A one-dimensional cluster A₃B₃ with contact forces

The real line holds three bosons A of mass 9 and three bosons B of mass 2. H = Σpᵢ²/2mᵢ + Σgᵢⱼδ(xᵢ − xⱼ) over 15 pairs (ħ = 1), where g(AA) = −1, g(AB) = −2 and g(BB) = −1. Is A₃B₃ stable, and where is the bottom E of its spectrum?

Decimal bounds, including those on the margin of stability, are rounded outwards (lower ones down, upper ones up). Percentages come from the printed bounds.

A pair of reduced mass μ has the cusp exp(−κ|x|), with κ = −μg: κ(AA) = 1 × 9/2 = 9/2, κ(AB) = 2 × 18/11 = 36/11 and κ(BB) = 1 × 1 = 1. So A₂ is bound at −½ × 9/2 × 1 = −9/4, AB is bound at −½ × 36/11 × 2 = −36/11 and B₂ is bound at −½ × 1 × 1 = −1/2.

Hall–Post: the internal kinetic energy is the sum of the pairs' relative ones with weights (mᵢ + mⱼ)/33, and each weight divides that pair's energy. That gives E ≥ −3 × (9/4)/(6/11) − 9 × (36/11)/(1/3) − 3 × (1/2)/(4/33) = −4977/44 ≥ −113.1137.

Barta: E is at least the least Hψ/ψ of any positive ψ. The product ψ of the 15 cusps cancels every δ, and decays in each gap at the rate a = Σκ of the pairs spanning it. With vᵢ = −∂ᵢ ln ψ/mᵢ, the ten orderings up to reflection have
ordering | a | v | Hψ/ψ = −Σ½mv² | probability, rounded to sum to 1
AAABBB | 207/11, 315/11, 324/11, 238/11, 130/11 | −23/11, −12/11, −1/11, 43/11, 54/11, 65/11 | −1093/11 | 0.0846
AABABB | 207/11, 315/11, 301/11, 238/11, 130/11 | −23/11, −12/11, 7/11, 7/11, 54/11, 65/11 | −949/11 | 0.0911
AABBAB | 207/11, 315/11, 301/11, 265/11, 130/11 | −23/11, −12/11, 7/11, 18/11, 15/11, 65/11 | −8639/121 | 0.0818
AABBBA | 207/11, 315/11, 301/11, 265/11, 207/11 | −23/11, −12/11, 7/11, 18/11, 29/11, 23/11 | −6623/121 | 0.0514
ABAABB | 207/11, 265/11, 301/11, 238/11, 130/11 | −23/11, −29/11, −4/11, 7/11, 54/11, 65/11 | −10655/121 | 0.1083
ABABAB | 207/11, 265/11, 301/11, 265/11, 130/11 | −23/11, −29/11, −4/11, 18/11, 15/11, 65/11 | −805/11 | 0.0972
ABABBA | 207/11, 265/11, 301/11, 265/11, 207/11 | −23/11, −29/11, −4/11, 18/11, 29/11, 23/11 | −6839/121 | 0.0611
ABBAAB | 207/11, 265/11, 301/11, 265/11, 130/11 | −23/11, −29/11, −18/11, 4/11, 15/11, 65/11 | −805/11 | 0.0972
BAAABB | 130/11, 265/11, 301/11, 238/11, 130/11 | −65/11, −15/11, −4/11, 7/11, 54/11, 65/11 | −12671/121 | 0.1724
BAABAB | 130/11, 265/11, 301/11, 265/11, 130/11 | −65/11, −15/11, −4/11, 18/11, 15/11, 65/11 | −10871/121 | 0.1549
The least value, in BAAABB, proves E ≥ −12671/121 ≥ −104.7191. The probabilities go as 1/Πa, and averaging with their unrounded values gives E ≤ −84.1065.

The v need not be a gradient. Squaring ∂ᵢ + mᵢvᵢ proves E ≥ −max Σ½mv² whenever the separation speeds of two neighbours, before and after their exchange, add up to at least −2g: 2 for AA, 4 for AB and 2 for BB. The optimum rounds to this, with v reversed and negated in mirror images.
ordering | v | Σ½mv²
AAABBB | −2.01, −1.01, −0.01, 3.52, 4.52, 5.52 | 86.06255
AABABB | −2.22, −1.22, 0.58, 1.05, 4.58, 5.58 | 86.28605
AABBAB | −2.37, −1.37, 0.55, 1.55, 2.02, 5.6 | 86.1489
AABBBA | −2.49, −1.49, 0.53, 1.53, 2.53, 2.95 | 86.07485
ABAABB | −2.44, −2.33, −0.13, 0.87, 4.5, 5.5 | 86.2022
ABABAB | −2.6, −2.42, −0.34, 1.53, 1.9, 5.54 | 86.0741
ABABBA | −2.72, −2.47, −0.49, 1.51, 2.51, 2.87 | 86.1204
ABBAAB | −2.73, −2.44, −1.44, 0.69, 1.69, 5.44 | 86.15375
BAAABB | −5.23, −1.34, −0.34, 0.66, 4.38, 5.38 | 86.0423
BAABAB | −5.36, −1.54, −0.54, 1.46, 1.74, 5.45 | 86.1723
In BAAABB, for instance, BA has 3.89 + 0.11 = 4 with ABAABB, AA has 2 × 1 = 2, AB has 3.72 + 0.28 = 4 with BAABAB and BB has 2 × 1 = 2. Hence E ≥ −86.28605.

For an upper bound, let the rate in a gap depend freely on the two groups that it separates: a = 21.1 for A–A₂B₃, 11 for B–A₃B₂, 30.3 for A₂–AB₃, 25.8 for AB–A₂B₂, 20.3 for B₂–A₃B, 27.9 for A₃–B₃ and 28.8 for A₂B–AB₂.
ordering | probability, rounded to sum to 1 | v | Σ½mv² | contacts Σga
AAABBB | 0.0959 | −211/90, −46/45, 4/15, 3.8, 4.65, 5.5 | 96.07 | −21.1 − 30.3 − 55.8 − 20.3 − 11 = −138.5
AABABB | 0.0929 | −211/90, −46/45, 0.75, 17/18, 4.65, 5.5 | 85.89 | −21.1 − 60.6 − 57.6 − 40.6 − 11 = −190.9
AABBAB | 0.0731 | −211/90, −46/45, 0.75, 1.5, 74/45, 5.5 | 74.67 | −21.1 − 60.6 − 28.8 − 51.6 − 22 = −184.1
AABBBA | 0.0381 | −211/90, −46/45, 0.75, 1.5, 2.35, 211/90 | 62.51 | −21.1 − 60.6 − 28.8 − 25.8 − 42.2 = −178.5
ABAABB | 0.1092 | −211/90, −2.35, −1/3, 17/18, 4.65, 5.5 | 86.64 | −42.2 − 51.6 − 28.8 − 40.6 − 11 = −174.2
ABABAB | 0.0859 | −211/90, −2.35, −1/3, 1.5, 74/45, 5.5 | 75.43 | −42.2 − 51.6 − 57.6 − 51.6 − 22 = −225
ABABBA | 0.0448 | −211/90, −2.35, −1/3, 1.5, 2.35, 211/90 | 63.26 | −42.2 − 51.6 − 57.6 − 25.8 − 42.2 = −219.4
ABBAAB | 0.0859 | −211/90, −2.35, −1.5, 1/3, 74/45, 5.5 | 75.43 | −42.2 − 25.8 − 57.6 − 25.8 − 22 = −173.4
BAAABB | 0.2094 | −5.5, −74/45, −1/3, 17/18, 4.65, 5.5 | 98.81 | −22 − 25.8 − 28.8 − 40.6 − 11 = −128.2
BAABAB | 0.1648 | −5.5, −74/45, −1/3, 1.5, 74/45, 5.5 | 87.59 | −22 − 25.8 − 57.6 − 51.6 − 22 = −179
The unrounded entries give E ≤ −85.2830, and sums of 3, 8 and 24 such functions, which lack in–out correlation between identical particles, give −85.4050, −85.4614 and −85.4924 (1.3 s).

Against E ≤ −85.4924, relative gaps are 32% for Hall–Post, 22% for Barta and 0.75% for the unrounded v, whose bound is −86.1294 (0.10 s). Uncertified, the optimum's multipliers (and the trial state) give probability 0.233 (0.213) to BAAABB, 0.172 (0.168) to BAABAB and 0.111 (0.110) to ABAABB, the trial state's three likeliest orderings, while ⟨δ⟩ is 9.73 (10.00) for AA, 7.09 (6.98) for AB and 5.12 (5.04) for BB.

The same bound on the fragments gives thresholds of at least −54.6154 for B + A₃B₂, at least −44.0118 for A + A₂B₃, at least −29.5348 for B₂ + A₃B, at least −29.2916 for AB + A₂B₂, at least −20.8786 for A₂B + AB₂, at least −18.8163 for A₂ + AB₃ and −11 for A₃ + B₃. So A₃B₃ is stable, by at least 30.8770, or about 36% of |E|.